A particle in a heptomino

· A · B
C D E F
G · · ·

A to G are unit squares. Bound the lowest eigenvalue λ of the continuum −∇² in the lettered region, with ψ = 0 on its walls. Where is the coarse lower bound's slack?

Bounds are rounded outwards (lower ones down, upper ones up). Gaps come from the printed bounds.

Enlarging the region lowers λ, so the enclosing 4×3 box gives λ ≥ π²(1/16 + 1/9) ≥ 1.713. Rounding it into a disc of the same area 7 also lowers it (Faber–Krahn), so λ ≥ 2.4048²π/7 ≥ 2.595. Along a wall-to-wall chord of length ℓ, the kinetic energy is at least π²/ℓ² per unit probability. Summed over the axis-parallel chords through a point, 1/ℓ² is 1/16 + 1/4 = 5/16 in C, D and F; 1/16 + 1 = 17/16 in E; 1/4 + 1 = 5/4 in A, B and G. So λ ≥ 5π²/16 ≥ 3.084.

The inscribed 4×1 rectangle CDEF gives λ ≤ 17π²/16 ≤ 10.49. A better trial state mixes the normalized ground states of four rectangles, each extended by zero: u₁ on CDEF (4×1, level 10.49), u₂ on AD (1×2, level 12.34), u₃ on BF (1×2, level 12.34) and u₄ on CG (1×2, level 12.34). Where they overlap, (∫uᵢuⱼ, ∫∇uᵢ·∇uⱼ) is (0.347, 1.08) for u₁u₂; (0.144, 0.445) for u₁u₃ and u₁u₄. These are rounded to the safe side, and ψ = 5u₁ + 3u₂ + u₃ + u₄ has ∫ψ² ≥ 49.29 and ∫|∇ψ|² ≤ 439.29, so λ ≤ 8.913.

Hersch's method gives each shared edge its own number p, and adds p∫ψ² over that edge to the energy on one side and −p∫ψ² on the other, which changes nothing in total. Each square then separates into intervals with these Robin coefficients at their ends (∞ at walls), and λ is at least the lowest square's level. The table gives each interval's two coefficients and its ground state, with rounded constants and coordinates measured within the square, and adds up the exact levels, each rounded down.

square | x ends: ground state | y ends: ground state | level ≥
A | (∞, ∞): sin(πx) | (−1.9, ∞): sinh(1.80(1−y)) | 9.86 − 3.24 = 6.62
B | (∞, ∞): sin(πx) | (−1.9, ∞): sinh(1.80(1−y)) | 9.86 − 3.24 = 6.62
C | (∞, −0.4): sin(1.26x) | (1.9, ∞): sin(2.27(1−y)) | 1.59 + 5.14 = 6.73
D | (0.4, 1.7): cos(1.25x − 0.31) | (∞, 1.9): sin(2.27y) | 1.55 + 5.14 = 6.69
E | (−1.7, 0.4): cosh(1.76(1−x) + 0.23) | (∞, ∞): sin(πy) | −3.12 + 9.86 = 6.74
F | (−0.4, ∞): sin(1.26(1−x)) | (∞, 1.9): sin(2.27y) | 1.59 + 5.14 = 6.73
G | (∞, ∞): sin(πx) | (∞, −1.9): sinh(1.80y) | 9.86 − 3.24 = 6.62

Hence λ ≥ 6.62, set by A, B and G. Subdividing tightens this. Each row below uses the optimal p on its grid for the lower bound, and Rayleigh–Ritz with piecewise biquadratic functions for the upper one. Graded parts grow as 1:3:5:… from both ends.

parts per side | numbers p | functions | lower | upper | gap/upper | time
1 | 6 | 13 | 6.70 | 7.97 | 16% | 4 ms
2 equal | 40 | 81 | 7.04 | 7.84 | 10% | 8 ms
4 equal | 192 | 385 | 7.37 | 7.76 | 5.0% | 20 ms
8 equal | 832 | 1665 | 7.55 | 7.73 | 2.3% | 80 ms
8 graded | 832 | 1665 | 7.632 | 7.714 | 1.1% | 70 ms
16 graded | 3456 | 6913 | 7.687 | 7.711 | 0.31% | 0.3 s

The certificate's 6.62 closes 76% of the gap between the chords' 3.084 and the upper bound 7.711.

With undivided squares, the best p makes all 7 levels equal, and their Lagrange multipliers act as probabilities. On the best trial state the 7 inequalities have a total slack of 7.711 − 6.70 ≈ 1.0. The shares, uncertified, are:

square | multiplier | trial probability | slack
D | 51.0% | 55.8% | 54.5%
C | 24.2% | 19.9% | 32.1%
A | 11.8% | 10.6% | 4.7%
E | 6.6% | 9.3% | 3.9%
G | 5.6% | 2.9% | 2.9%
F | 0.7% | 1.3% | 1.7%
B | 0.1% | 0.2% | 0.2%